The transverse-field Ising model on a ring of 9 with second-neighbour bonds, at Γ = 1

With Pauli matrices on 9 sites, H = C − Γ Σ Xᵢ and C = Σ J ZᵢZⱼ over 18 bonds:
J = 2 on 1–3, 1–8, 2–4, 2–9, 3–5, 4–6, 5–7, 6–8, 7–9
J = −1 on 1–2, 1–9, 2–3, 3–4, 4–5, 5–6, 6–7, 7–8, 8–9
Bound the lowest energy E₀.

Bounds are rounded outwards (lower ones down, upper ones up), and the values g(b) are rounded down before they are summed. Errors come from the printed bounds.

C is least, −15, in 18 configurations, such as {1,2,5,6} down, which frustrates 1–9, 2–3, 4–5, 6–7, 7–9. So −15 − 9×1 = −24 ≤ E₀ ≤ −15. Give each site half of its bonds' energy, of size at most ½Σ|J|. Xᵢ anticommutes with that, so E₀ ≥ −9×√(1² + 3²) ≥ −28.461. That ignores frustration. Sharing out only 0.2C, and bounding the rest by C's minimum, E₀ ≥ −0.8×15 − 9×√(1² + 0.6²) ≥ −22.496.

No off-diagonal element is positive, so E₀ ≥ min Hψ/ψ over configurations, for any ψ > 0 (Barta). Take ψ = r^(C/2) with r = 0.741. If flipping site i raises C by 2bᵢ, then Hψ/ψ = Σ g(bᵢ) with g(b) = −b/2 − 0.741ᵇ, which is at least −3.166 at b = 6, −2.302 at 4, −1.55 at 2, −1 at 0, −0.822 at −2, −1.317 at −4, −3.041 at −6. The worst configuration at each value of C:
C | configurations | down spins of the worst | Hψ/ψ
−15 | 18 | {1,2,5,6} | g(6) + 6g(4) + 2g(0) ≥ −18.978
−7 | 108 | {1,2,6} | 2g(6) + 2g(4) + g(2) + 2g(0) + 2g(−4) ≥ −17.12
−3 | 114 | {1,2,5,7} | 4g(4) + 2g(0) + 2g(−2) + g(−6) ≥ −15.893
1 | 108 | {1,5} | g(6) + 4g(2) + 4g(−4) ≥ −14.634
5 | 108 | {1,2,4,6} | g(6) + g(4) + 2g(0) + 2g(−2) + g(−4) + 2g(−6) ≥ −16.511
9 | 20 | {1,3} | 2g(2) + 4g(−2) + 2g(−4) + g(−6) ≥ −12.063
13 | 18 | {1,3,5} | 2g(2) + 2g(−2) + 2g(−4) + 3g(−6) ≥ −16.501
17 | 18 | {1,3,5,7} | 2g(0) + 2g(−2) + 5g(−6) ≥ −18.849
So Barta's bound is E₀ ≥ −18.978.

The eigenvector certifies −18.09214 ≤ E₀ ≤ −18.09213. It has mean X ≈ 0.47, and weight ≈ 0.87 on the 18 minima of C. Optimized Barta and Rayleigh bounds, with sizes counted after symmetry, and errors from that upper end relative to the 3.09213 that it gains below −15:
  log ψ ∝ C (1 parameter): −18.970 (28%) and −17.900 (6.2%)
  a weight per bond (2 parameters): −18.585 (16%) and −17.908 (6.0%)
  + ZᵢZⱼ at distance 2 (4 parameters): −18.138 (1.5%) and −18.075 (0.55%)
  + any function of each bᵢ (7 parameters): −18.132 (1.3%) and −18.079 (0.42%)
Minimizing ⟨H⟩ subject only to ⟨O†O⟩ ≥ 0 needs no enumeration. It gives −19.962 (60%; 13 moments) with O spanned by 1 and single Paulis, −19.336 (40%; 29 moments) with bond ZZ too and −18.234 (4.6%; 181 moments, 0.5 s) with all bond strings.

The two simple lower bounds at other fields, each retuned, with wC shared out among the sites and the rest bounded by C's minimum:
Γ | w | anticommutation ≥ | r | Barta ≥ | E₀ ≤
0.25 | 0.05 | −16.88 | 0.59 | −15.70 | −15.56
3 | 0.65 | −37.46 | 0.8666 | −32.43 | −30.57
10 | 1 | −93.97 | 0.9527 | −91.91 | −91.07